(A + E)⊗e pseudo-Jahn–Teller model with anharmonicity: lowest level of a sector

A level |s⟩ (σz = −1) and two degenerate levels |i⟩ (σz = +1) are mixed by two degenerate vibrations aᵢ. Their number of quanta, N = Σaᵢ†aᵢ, has no cut-off, and in units of one quantum
H = N + 0.5σz + 0.2N(N − 1) + 0.8Σᵢ(|s⟩⟨i| + |i⟩⟨s|)(aᵢ + aᵢ†).
Enclose the lowest energy E among the states that H connects to |s⟩ with no quanta.

Bounds are rounded outwards (lower ones down, upper ones up). Gaps, misses and percentage errors come from the printed numbers.

Rotations and reflections leave one state for each N: (Σaᵢ†²)ʲ on the starting state for N = 2j, and Σaᵢ†|i⟩⟨s| on that for N = 2j+1. Raising an |s⟩ state gives Σaᵢaᵢ† = N + 2 as the squared norm, and lowering it gives N. In this chain d(n) = ⟨n|H|n⟩ and β(n) = ⟨n−1|H|n⟩², counting sites from 0.
d(2j) = 2j − 0.5 + 0.2(2j)(2j−1) = 0.8j² + 1.6j − 0.5, β(2j) = 0.64(2j).
d(2j+1) = (2j+1) + 0.5 + 0.2(2j+1)(2j) = 0.8j² + 2.4j + 1.5, β(2j+1) = 0.64(2j+2).
Thus d = −0.5, 1.5, 1.9, 4.7, 5.9, 9.5, 11.5, 15.9, … and β = 0, 1.28, 1.28, 2.56, 2.56, 3.84, 3.84, 5.12, ….

For any weight q > 0, a link can lower the energy by at most qψ(n)² + (β/q)ψ(n−1)², by a completed square. So H ≥ diag R, with R(n) = d(n) − q(n) − β(n+1)/q(n+1) and q(0) = 0. The weights q(2j) = 2j and q(2j+1) = 2j+2 give
R(2j) = 0.8j² + 1.6j − 0.5 − 2j − 0.64 = 0.8j² − 0.4j − 1.14,
R(2j+1) = 0.8j² + 2.4j + 1.5 − (2j+2) − 0.64 = 0.8j² + 0.4j − 1.14.
So R = −1.14, −1.14, −0.74, 0.06, 1.26, … and E ≥ R(0) = −1.14.

Now keep sites 0 to 4 exact. For the tail, q(2j) = 1.25(2j) and q(2j+1) = 1.25(2j+2) give
R(2j) = 0.8j² + 1.6j − 0.5 − 1.25(2j) − 0.512 = 0.8j² − 0.9j − 1.012,
R(2j+1) = 0.8j² + 2.4j + 1.5 − 1.25(2j+2) − 0.512 = 0.8j² − 0.1j − 1.512.
Beyond site 4, R(n) ≥ R(5) = 1.488 ≥ x = −1.11, so there the pivots of H − x, eliminated inwards by p(n) = d(n) − x − β(n+1)/p(n+1), are at least q(n). From q(5) = 7.5, rounding down:
p(4): 7.01 − 3.84/7.5 → 6.498
p(3): 5.81 − 2.56/6.498 → 5.416
p(2): 3.01 − 2.56/5.416 → 2.537
p(1): 2.61 − 1.28/2.537 → 2.105
p(0): 0.61 − 1.28/2.105 → 0.001
All are positive, so E ≥ −1.11. The state ψ = (50, −27, 12, −4, 1) has Σψ² = 3390 and Σdψ² = −1250 + 1093.5 + 273.6 + 75.2 + 5.9 = 198.2, and the links subtract 2(1350√1.28 + 324√1.28 + 48√2.56 + 4√2.56) ≥ 3954.2, so ⟨H⟩ ≤ (198.2 − 3954.2)/3390 ≤ −1.107.

The coupling lowers the level by S = d(0) − E ≈ 0.608. Each row is a separate certificate, whose pivots keep more digits than the worked ones.
last site kept | lower (pivots) | upper (chain cut there) | gap/S | time
1 | −1.12 (tail) | −1.00 | 0.20 | 4 ms
2 | −1.111 | −1.091 | 0.033 | 3 ms
3 | −1.1090 | −1.1071 | 0.0031 | 4 ms
4 | −1.10847 | −1.10835 | 2.0e-4 | 4 ms
6 | −1.10843233 | −1.10843222 | 1.8e-7 | 4 ms
7 | −1.1084322891 | −1.1084322871 | 3.3e-9 | 4 ms
(tail): set by the least R further out.

The bound −1.14 misses by 5.2% of S, of which 70% is ⟨R⟩ − R(0) and 30% the dropped squares. Uncertified, ⟨N⟩ ≈ 0.311 and ⟨σz⟩ ≈ −0.565.

Second-order perturbation theory about site 0 gives −0.5 − 1.28/2 ≈ −1.1400, which is too low by 5.2% of S. Fourth order adds (1.28/2²)(1.28/2 − 1.28/2.4) ≈ 0.0341, and the sum, −1.1059, is too high by 0.42% of S.

With the couplings scaled by λ, new round weights, and the miss and S taken from each row's upper bound:
λ | bound from the least R | E | its miss/S
0.25 | −0.540000 | [−0.539868, −0.539867] | 0.33%
0.5 | −0.66000 | [−0.65791, −0.65790] | 1.3%
1.5 | −1.940 | [−1.797, −1.796] | 11%
2 | −3.048 | [−2.666, −2.665] | 18%
3 | −5.140 | [−4.803, −4.802] | 7.9%